Exactly solvable pieces for the spin-3/2 Heisenberg model on the J₁–J₂ pyrochlore lattice, J = (1, 1/3)

Spins 3/2 sit on the infinite J₁–J₂ pyrochlore lattice. Its 3D cell has four sites (A1 to A4), and A2(0,0,1) is A2 shifted by (0,0,1) cells. Each cell's 36 bonds form two symmetry classes:
class 1, J₁ = 1: A1–A2, A1–A2(0,0,1), A1–A3, A1–A3(1,0,0), A1–A4, A1–A4(0,1,0), A2–A3(1,0,0), A2–A3(0,0,−1), A2–A4(0,1,0), A2–A4(0,0,−1), A3–A4, A3–A4(−1,1,0) (first neighbours, making a connected net)
class 2, J₂ = 1/3: A1–A2(−1,0,0), A1–A2(0,−1,0), A1–A2(1,0,1), A1–A2(0,1,1), A1–A3(0,1,0), A1–A3(0,0,−1), A1–A3(1,−1,0), A1–A3(1,0,1), A1–A4(1,0,0), A1–A4(0,0,−1), A1–A4(−1,1,0), A1–A4(0,1,1), A2–A3, A2–A3(0,1,0), A2–A3(1,0,−1), A2–A3(1,−1,−1), A2–A4, A2–A4(1,0,0), A2–A4(0,1,−1), A2–A4(−1,1,−1), A3–A4(−1,0,0), A3–A4(0,1,0), A3–A4(−1,0,−1), A3–A4(0,1,1) (second neighbours, making a connected net)
H = Σ J Sᵢ·Sⱼ counts each bond once, with ħ = 1. Bound the ground-state energy per site, e.

Decimal bounds are rounded outwards (lower ones down, upper ones up). Gaps and percentages come from the printed numbers.

Let cₖ be the mean of ⟨S·S⟩ over class k. The classes have 3 and 6 bonds per site, so e = 3c₁ + 2c₂. An operator inequality on a small piece, averaged over its symmetry copies, constrains c₁ and c₂ in any state. Minimizing e under such constraints gives a lower bound. A piece's sites are numbered as listed, and a sum of spins shares its letter with its quantum number.

Single bonds allow −15/4 ≤ c₁, c₂ ≤ 9/4, so e ≥ −75/4, with the optimum c = (−15/4, −15/4).

Stars.
(a) On the six-arm star {A1, A2, A3, A4, A2(0,0,1), A3(1,0,0), A4(0,1,0)}, K = S₂+…+S₇ and T = S₁+K give S₁·K = (1/2)T(T+1) − (1/2)K(K+1) − 15/8, with minimum −15 at (K, T) = (9, 15/2) (next −27/2 at (8, 13/2), then −12 at (7, 11/2)). Its six bonds of class 1 give 6c₁ ≥ −15, which the last optimum's −45/2 violates.
(b) On the 18-arm star {A1, A2, A3, A4, A2(−1,0,0), A2(0,−1,0), A2(0,0,1), A3(1,0,0), A3(0,1,0), A3(0,0,−1), A4(1,0,0), A4(0,1,0), A4(0,0,−1), A2(1,0,1), A2(0,1,1), A3(1,−1,0), A3(1,0,1), A4(−1,1,0), A4(0,1,1)}, K = S₂+…+S₁₉ and T = S₁+K give S₁·K = (1/2)T(T+1) − (1/2)K(K+1) − 15/8, with minimum −42 at (K, T) = (27, 51/2) (next −81/2 at (26, 49/2), then −39 at (25, 47/2)). Its six class-1 and twelve class-2 bonds give 6c₁ + 12c₂ ≥ −42, which the last optimum's −135/2 violates.
By (a) and (b), e = (1/3)(6c₁) + (1/6)(6c₁ + 12c₂) ≥ −5 − 7 = −12, now at c = (−5/2, −9/4).

Simplices.
(c) On the triangle {A1, A2(−1,0,0), A3(0,0,−1)}, T = S₁+S₂+S₃ gives S₁·S₂ + S₁·S₃ + S₂·S₃ = (1/2)T(T+1) − 45/8, with minimum −21/4 at T = 1/2 (next −15/4 at 3/2, then −5/4 at 5/2). Its three bonds of class 2 give 3c₂ ≥ −21/4, which the last optimum's −27/4 violates.
(d) On the tetrahedron {A1, A2, A3, A4}, T = S₁+S₂+S₃+S₄ gives S₁·S₂ + S₁·S₃ + S₁·S₄ + S₂·S₃ + S₂·S₄ + S₃·S₄ = (1/2)T(T+1) − 15/2, with minimum −15/2 at T = 0 (next −13/2 at 1, then −9/2 at 2). Its bonds 1–2, 1–3, 1–4, 3–4 (class 1) and 2–3, 2–4 (class 2) give 4c₁ + 2c₂ ≥ −15/2, which the last optimum's −29/2 violates.
By (c) and (d), e = (1/6)(3c₂) + (3/4)(4c₁ + 2c₂) ≥ −7/8 − 45/8 = −13/2, now at c = (−1, −7/4).

Complete multipartite pieces.
(e) On the complete multipartite graph of 1 + 2 + 2 + 2 sites {A1, A2, A2(0,0,1), A3, A3(1,0,0), A4, A4(0,1,0)}, K = S₂+S₃, L = S₄+S₅, M = S₆+S₇ and T = S₁+K+L+M give S₁·K + S₁·L + S₁·M + K·L + K·M + L·M = (1/2)T(T+1) − (1/2)M(M+1) − (1/2)L(L+1) − (1/2)K(K+1) − 15/8, with minimum −39/2 at (K, L, M, T) = (3, 3, 3, 1/2) (next −18 at (3, 3, 3, 3/2)). Its twelve class-1 and six class-2 bonds give 12c₁ + 6c₂ ≥ −39/2, which the last optimum's −45/2 violates.
By (c) and (e), e = (1/6)(3c₂) + (1/4)(12c₁ + 6c₂) ≥ −7/8 − 39/8 = −23/4, now at c = (−3/4, −7/4).

Pieces with weighted inner bonds.
(f) On the 6-site piece {A4, A4(1,0,0), A4(0,0,−1), A1, A2, A3(1,0,0)}, K = S₁+S₂+S₃, L = S₄+S₅+S₆ and T = K+L give 5K·L + 11(S₄·S₅ + S₄·S₆ + S₅·S₆) = (5/2)T(T+1) + 3L(L+1) − (5/2)K(K+1) − 495/8, with minimum −165/2 at (K, L, T) = (9/2, 3/2, 3) and (9/2, 5/2, 2) (next −75 at (7/2, 3/2, 2)). Its six class-1 and six class-2 bonds, counted with their weights, give 48c₁ + 30c₂ ≥ −165/2, which the last optimum's −177/2 violates.
(g) On the 6-site piece {A1, A2(−1,0,0), A3(0,0,−1), A3, A4, A4(−1,1,0)}, K = S₁+S₂, L = S₅+S₆, M = S₄+L, N = S₃+M and T = K+N give 7K·N + 4S₄·L + 16S₁·S₂ = (7/2)T(T+1) − (7/2)N(N+1) + 2M(M+1) − 2L(L+1) + (9/2)K(K+1) − 135/2, with minimum −96 at (K, L, M, N, T) = (1, 3, 3/2, 3, 2), (2, 3, 5/2, 4, 2) and (2, 3, 7/2, 5, 3) (next −93 at (1, 3, 5/2, 4, 3) and (3, 3, 9/2, 6, 3)). Its six class-1 and five class-2 bonds, counted with their weights, give 36c₁ + 44c₂ ≥ −96, which the last optimum's −104 violates.
By (f) and (g), e = (5/86)(48c₁ + 30c₂) + (1/172)(36c₁ + 44c₂) ≥ −825/172 − 24/43 = −921/172, now at c = (−125/172, −273/172).

Trial states give upper bounds.
Put A3 and A4 down and A1 and A2 up in every cell. Then 8 of 12 and 16 of 24 bonds are antiparallel, so c = (−3/4, −3/4) and e ≤ −15/4 = −3.75.
On each antiparallel bond of class 1, with i up and j down, now apply exp(−2iθ SˣᵢSʸⱼ), and write s = sin θ, u = cos θ. These gates commute, and a partner of spin S shortens a site's mean spin by u^(2S). Summing 2S over a site's partners gives m = 12. With g = uᵐ⁻¹, a gated bond's ⟨S·S⟩ is multiplied by gᵢgⱼ + s(gᵢ + gⱼ), and any other's by u^(2S) for each partner that its ends don't share:
  c₁ = (3/4)u¹² − (3/2)u²² − 3su¹¹
  c₂ = (3/4)u¹⁸ − (3/2)u²⁴
At s = 0.07, c ≈ (−0.89729, −0.69657) and e ≤ −4.0850.

Each row keeps the pieces above it, except in the last column. Gaps run from the exact fractions above to the −4.0850 of the gated state, relative to its magnitude.
pieces added | inequalities kept for these pieces (the strongest for each left side) | e ≥ | gap | e ≥ from these and single bonds
single bonds | 4 | −18.7500 | 359% | −18.7500
stars | 4 | −12.0000 | 194% | −12.0000
simplices | 4 | −6.5000 | 59% | −6.5000
complete multipartite pieces | 15 | −5.7500 | 41% | −5.9167
pieces with weighted inner bonds | 614 | −5.3547 | 31% | −5.3547
The last column also rests on:
  5c₁ + 4c₂ ≥ −45/4, from equal weights on the triangular bipyramid {A1, A2, A4(0,1,0), A3, A3(0,1,0)}
  for complete multipartite pieces, e = (1/3)(5c₁ + 4c₂) + (1/9)(12c₁ + 6c₂) ≥ −15/4 − 13/6 = −71/12
Of the inequalities kept in all rows together, 629 aren't printed above, as no bound in the table needs them.

So −5.3547 ≤ e ≤ −4.0850. The gated state leaves slack 18.5330 in (f) and 33.0485 in (g). Multiplied by 5/86 and 1/172, that is 85% and 15% of the gap of 1.2697. With e ≤ −4.0850, single bonds and the lettered inequalities force −2.415 ≤ c₁ ≤ −0.195; −1.750 ≤ c₂ ≤ 1.580.

Varying J₂ alone also uses:
  18c₁ + 6c₂ ≥ −24, from weights 2 (1–2, 1–3, 1–4, 1–5, 1–6, 1–7) and 1 (2–4, 2–5, 2–6, 2–7, 3–4, 3–5, 3–6, 3–7, 4–6, 4–7, 5–6, 5–7) on the 7-site piece {A1, A2, A2(0,0,1), A3, A3(1,0,0), A4, A4(0,1,0)}
  48c₁ ≥ −105/2, from weights 5 (1–2, 1–3, 1–4, 1–5, 1–6, 1–7) and 3 (2–3, 2–4, 3–4, 5–6, 5–7, 6–7) on the 7-site piece {A1, A2, A3(1,0,0), A4(0,1,0), A3, A4, A2(0,0,1)}
  66c₁ + 18c₂ ≥ −84, from weights 8 (1–2, 1–3, 1–4, 1–5, 1–6, 1–7) and 3 (2–4, 2–5, 2–6, 2–7, 3–4, 3–5, 3–6, 3–7, 4–6, 4–7, 5–6, 5–7) on the 7-site piece {A1, A2, A2(0,0,1), A3, A3(1,0,0), A4, A4(0,1,0)}
The bound is then a broken line:
J₂ | optimal c | e ≥
0 to 3/22 | (−35/32, −21/32) | −105/32 − (63/16)J₂
3/22 to 1/6 | (−1, −1) | −3 − 6J₂
1/6 to 5/16 | (−25/28, −37/28) | −75/28 − (111/14)J₂
5/16 to 11/18 | (−125/172, −273/172) | −375/172 − (819/86)J₂
11/18 to 2 | (−19/36, −7/4) | −19/12 − (21/2)J₂